Sum-rule bounds on the π polarizability of arsabenzene

Arsabenzene, C₅H₅As, is the planar ring As–CH–CH–CH–CH–CH, numbered 1 to 6 in that order. The ring atoms lie on a circle in the yz plane, with z pointing from its centre to As1 and numbers increasing from +z towards +y, and outside bonds are radial. Its bonds, and their symmetric copies, are As1–C2 = 1.86, C2–C3 = 1.40, C3–C4 = 1.40 and C–H = 1.09 Å. Ĥ is the Coulomb Hamiltonian of 6 π electrons (62 more are frozen) in 6 orbitals: π₁² π₂² π₃² of Hartree–Fock (RHF) in cc-pVDZ, and the 3 virtual π combinations closest to the STO-3G space. Its rounded integrals define a finite-basis problem, not the continuum one. Energies are in Eh, with totals counted from E(RHF) = −2426.394 Eh. The Fock levels are π₁ −0.483 (25% on C4), π₂ −0.356 (27% each on C2 and C6), π₃ −0.303 (43% on As1), π₄ 0.138 (44% on As1), π₅ 0.225 (27% each on C3 and C5) and π₆ 0.410 (28% on C4). Percentages are uncertified weights of orbitals on atoms and, below, of vectors in excitations i → a of the RHF determinant (only the largest are listed).

ψ is the lowest of 95 ¹A₁ states (in C₂v). An excited state n, at ω above it, has strength s = |⟨n|Z|ψ⟩|², where Z sums the electrons' coordinates. Bound α_zz = 2Σs/ω, and likewise α_yy, in atomic units, from the sums m_k = Σsωᵏ, which are expectation values in ψ, and a sharp floor under ω. Bounds are rounded outwards. Widths are taken from the printed bounds; other table entries, intermediate steps and diagnostics use unrounded values.

Z takes ψ into 94 excited ¹A₁ states, as 54% π₃ → π₄ and 35% π₂ → π₅. The lowest (53% π₃ → π₄) has ω ≥ Δ = 0.294. Both ψ and Δ come from an untimed diagonalization, and are then verified. The sums are m₀ = 5.45719, m₁ = 2.06795, m₂ = 0.830574 and m₃ = 0.361395. Putting every ω at Δ gives Unsöld's α_zz ≤ 2m₀/Δ = 10.914/0.294 ≈ 37.2. The mean is a₁ = m₁/m₀ = 0.37894, so by convexity α_zz ≥ 10.914/0.37894 ≈ 28.8. With the variance b₁² = m₂/m₀ − a₁² ≈ 0.00860, the worst case is a 2×2 matrix with elements a₁, b₁ and a* that has one level at Δ. That needs a* = 0.294 + 0.00860/(0.37894 − 0.294) ≈ 0.395, so α_zz ≤ 10.914/(0.37894 − 0.00860/0.3953) ≈ 30.6. From m₃ the true element is a₂ ≈ 0.6149, and 10.914/(0.37894 − 0.00860/0.6149) ≈ 29.90 is a lower bound again. In general the sums through m_2k fix k Lanczos steps, and α_zz = 2m₀/(a₁ − b₁²/(a₂ − b₂²/…)). As the derivatives of 1/ω alternate in sign, this is too low when cut off after a_k (Gauss), and too high when closed by the a* that puts a pole at Δ (Radau):
k | a_k | b_k | a* | α_zz ≥ | ≤ | width/middle
1 | 0.3789 | 0.09275 | 0.3953 | 28.8 | 30.6 | 6.1%
2 | 0.6149 | 0.2649 | 0.6135 | 29.90 | 30.18 | 0.93%
3 | 0.8197 | 0.3295 | 0.8203 | 30.093 | 30.137 | 0.15%
4 | 1.121 | 0.3314 | 0.6597 | 30.1229 | 30.1292 | 0.021%

The 4 steps take 0.4 ms. At k = 2, Gauss puts the rounded strengths 4.874 at 0.347 and 0.583 at 0.647, and Radau 2.259 at 0.294, 3.106 at 0.426 and 0.092 at 0.888. The uncertified spectrum's main lines are 1.34 at 0.294 (53% π₃ → π₄), 1.09 at 0.314 (38% π₃ → π₄) and 2.15 at 0.406 (79% π₂ → π₅). Radau's pole at Δ gives 51% of its bound, and the real level 30% of α_zz. The upper side has 16% of the unrounded slack. The oscillator strengths sum to 2m₁ = 4.14, against 6 active electrons.

Y takes ψ into 80 excited ¹B₂ states, as 47% π₃ → π₅ and 43% π₂ → π₄. The lowest (41% π₂ → π₄) has ω ≥ Δ = 0.207. Here m₀ = 4.858, so α_yy ≤ 9.716/0.207 ≈ 47.0, and then:
k | a_k | b_k | a* | α_yy ≥ | ≤ | width/middle
1 | 0.3972 | 0.06257 | 0.2276 | 24.4 | 25.6 | 4.8%
2 | 0.8223 | 0.2250 | 0.2921 | 24.757 | 24.838 | 0.33%
3 | 0.9562 | 0.3882 | 0.4339 | 24.777 | 24.791 | 0.056%

By each table's last row, the difference α_zz − α_yy lies in [5.3319, 5.3522], and its sign is settled at k = 1. At a frequency ν < 0.294, 2/ω becomes 1/(ω − ν) + 1/(ω + ν). At k = 4, the ν² coefficient of α_zz lies in [254.0, 255.1], and α_zz(ν) in:
ν | k = 1 | k = 2 | k = 4
0.088 | [30.4, 33.0] | [31.87, 32.34] | [32.243, 32.261]
0.18 | [37.1, 44.4] | [40.4, 42.6] | [42.00, 42.20]
0.26 | [54.4, 107.4] | [66.2, 94.1] | [82.0, 89.5]